The spinless Salpeter equation for a particle of mass 1 in a logarithmically softened charge

In the continuum in three dimensions (ħ = c = 1), H = √(p² + 1) + V(r), with V = −0.5 ln(1 + 4/r). Bound the lowest level E for ℓ = 0, 1 and 3. Gaps are relative to the binding energy below 1.

Bounds are rounded outwards (lower ones down, upper ones up). Gaps and other percentages come from the printed numbers.

Two local substitutes for the root give lower bounds. One is Herbst's inequality, which in the sector ℓ is |p| ≥ C/r with C = 2Γ(ℓ/2 + 1)²/Γ(ℓ/2 + ½)². It's applied after √(p² + 1) ≥ s|p| + √(1 − s²) for any s in [0, 1]. The other uses that the square root is operator monotone: for any φ(r), 1 + p² ≥ M = 1 + φ′ + (2ℓ + 2)φ/r − φ², so H ≥ V + √M if M ≥ 0. From above, the root lies below each tangent (1 + p² + μ²)/(2μ), which gives a Schrödinger operator, and Ritz's method can take it exactly in momentum space. All bounds are proved in interval arithmetic. Brackets show the gap to the best bound on the other side.

For ℓ = 0, where the binding energy is about 0.409 (uncertified):
- With C = 2/π and s = 0.58, V + 0.58C/r ≥ −0.4371, with its minimum at r ≈ 0.91, and the mass adds about 0.8146, so E ≥ 0.377 (52%).
- φ = 0.66 gives M = 1.32/r + 0.5644 and E ≥ 0.552 (9.6%), tightest at r ≈ 1.5.
- φ = 0.77 − 0.339/(0.5 + r) gives M = 1.54/r + 0.4071 − 0.678/(r(0.5 + r)) + 0.52206/(0.5 + r) + 0.224079/(0.5 + r)² and E ≥ 0.5846 (1.6%), tightest at r ≈ 1.8.
- The best φ solves a Klein–Gordon problem: a validated node count shows 1 + p² ≥ max(0.5883 − V, 0)², so E ≥ 0.5883 (0.72%).
- The nonrelativistic tangent μ = 1 adds 1 to the level of p²/2 + V, at most −0.38121, so E ≤ 0.6188 (7.5%).
- The tangent μ = 1.18 adds about 1.01373 to the level of p²/2.36 + V, at most −0.40808, so E ≤ 0.6057 (4.3%).
- The radial function e^(−0.7r) has ⟨V⟩ ≈ −0.60520 and ⟨p²⟩ = 0.49, so Jensen's inequality would put its kinetic term below 1.22066. Its momentum density, ∝ p²/(p² + 0.49)⁴, gives about 1.19696, so E ≤ 0.5918 (0.86%).
- Polynomials of 4, 6 and 8 terms times e^(−r) give E ≤ 0.591236, 0.591235 and 0.591235 (0.8 s).
So 0.5883 ≤ E ≤ 0.591235, a gap of 0.72%. The last Ritz step gained under 0.1% of that.

For ℓ = 1, where the binding energy is about 0.220 (uncertified):
- With C = π/2 and s = 0.51, V + 0.51C/r ≥ −0.1578, with its minimum at r ≈ 2.7, and the mass adds about 0.8602, so E ≥ 0.702 (36%).
- φ = 0.54 gives M = 2.16/r + 0.7084 and E ≥ 0.7702 (4.5%), tightest at r ≈ 3.6.
- φ = 0.145 + 0.4793r/(1 + r) gives M = 0.58/r + 0.978975 + 2.3965/(1 + r) − 0.138997r/(1 + r) − 0.4793r/(1 + r)² − 0.22972849r²/(1 + r)² and E ≥ 0.77962 (0.24%), tightest at r ≈ 4.7.
- The best φ gives E ≥ 0.77970 (0.20%).
- The nonrelativistic tangent μ = 1 adds 1 to the level of p²/2 + V, at most −0.207611, so E ≤ 0.79239 (5.8%).
- The tangent μ = 1.13 adds about 1.007478 to the level of p²/2.26 + V, at most −0.222146, so E ≤ 0.78534 (2.6%).
- The radial function r e^(−0.55r) has ⟨V⟩ ≈ −0.353924 and ⟨p²⟩ = 0.3025, so Jensen's inequality would put its kinetic term below 1.141272. Its momentum density, ∝ p⁴/(p² + 0.3025)⁶, gives about 1.134257, so E ≤ 0.78034 (0.29%).
- Polynomials of 4, 6 and 8 terms times r e^(−0.8r) give E ≤ 0.7801449, 0.7801416 and 0.7801416 (1.1 s).
So 0.77970 ≤ E ≤ 0.7801416, a gap of 0.20%. The last Ritz step gained under 0.1% of that.

For ℓ = 3, where the binding energy is about 0.0900 (uncertified):
- With C = 9π/8 and s = 0.39, V + 0.39C/r ≥ −0.03072, with its minimum at r ≈ 8.9, and the mass adds about 0.92081, so E ≥ 0.8900 (22%).
- φ = 0.39 gives M = 3.12/r + 0.8479 and E ≥ 0.9086 (1.6%), tightest at r ≈ 11.
- φ = 0.395 − 0.111e^(−0.2r) gives M = 3.16/r + 0.843975 − 0.888e^(−0.2r)/r + 0.10989e^(−0.2r) − 0.012321e^(−0.4r) and E ≥ 0.90993 (0.14%), tightest at r ≈ 5.7 and 13.
- The best φ gives E ≥ 0.910034 (0.027%).
- The nonrelativistic tangent μ = 1 adds 1 to the level of p²/2 + V, at most −0.0867888, so E ≤ 0.913212 (3.5%).
- The tangent μ = 1.069 adds about 1.0022268 to the level of p²/2.138 + V, at most −0.0911828, so E ≤ 0.911044 (1.1%).
- The radial function r³ e^(−0.39r) has ⟨V⟩ ≈ −0.1620849 and ⟨p²⟩ = 0.1521, so Jensen's inequality would put its kinetic term below 1.0733593. Its momentum density, ∝ p⁸/(p² + 0.1521)¹⁰, gives about 1.0721670, so E ≤ 0.910083 (0.054%).
- Polynomials of 4, 6 and 8 terms times r³ e^(−0.4r) give E ≤ 0.91005826, 0.91005808 and 0.91005807 (1.1 s).
So 0.910034 ≤ E ≤ 0.91005807, a gap of 0.027%. The last Ritz step gained under 0.1% of that.

The step from ℓ = 0 to ℓ = 1 is therefore between 0.1884 and 0.1919.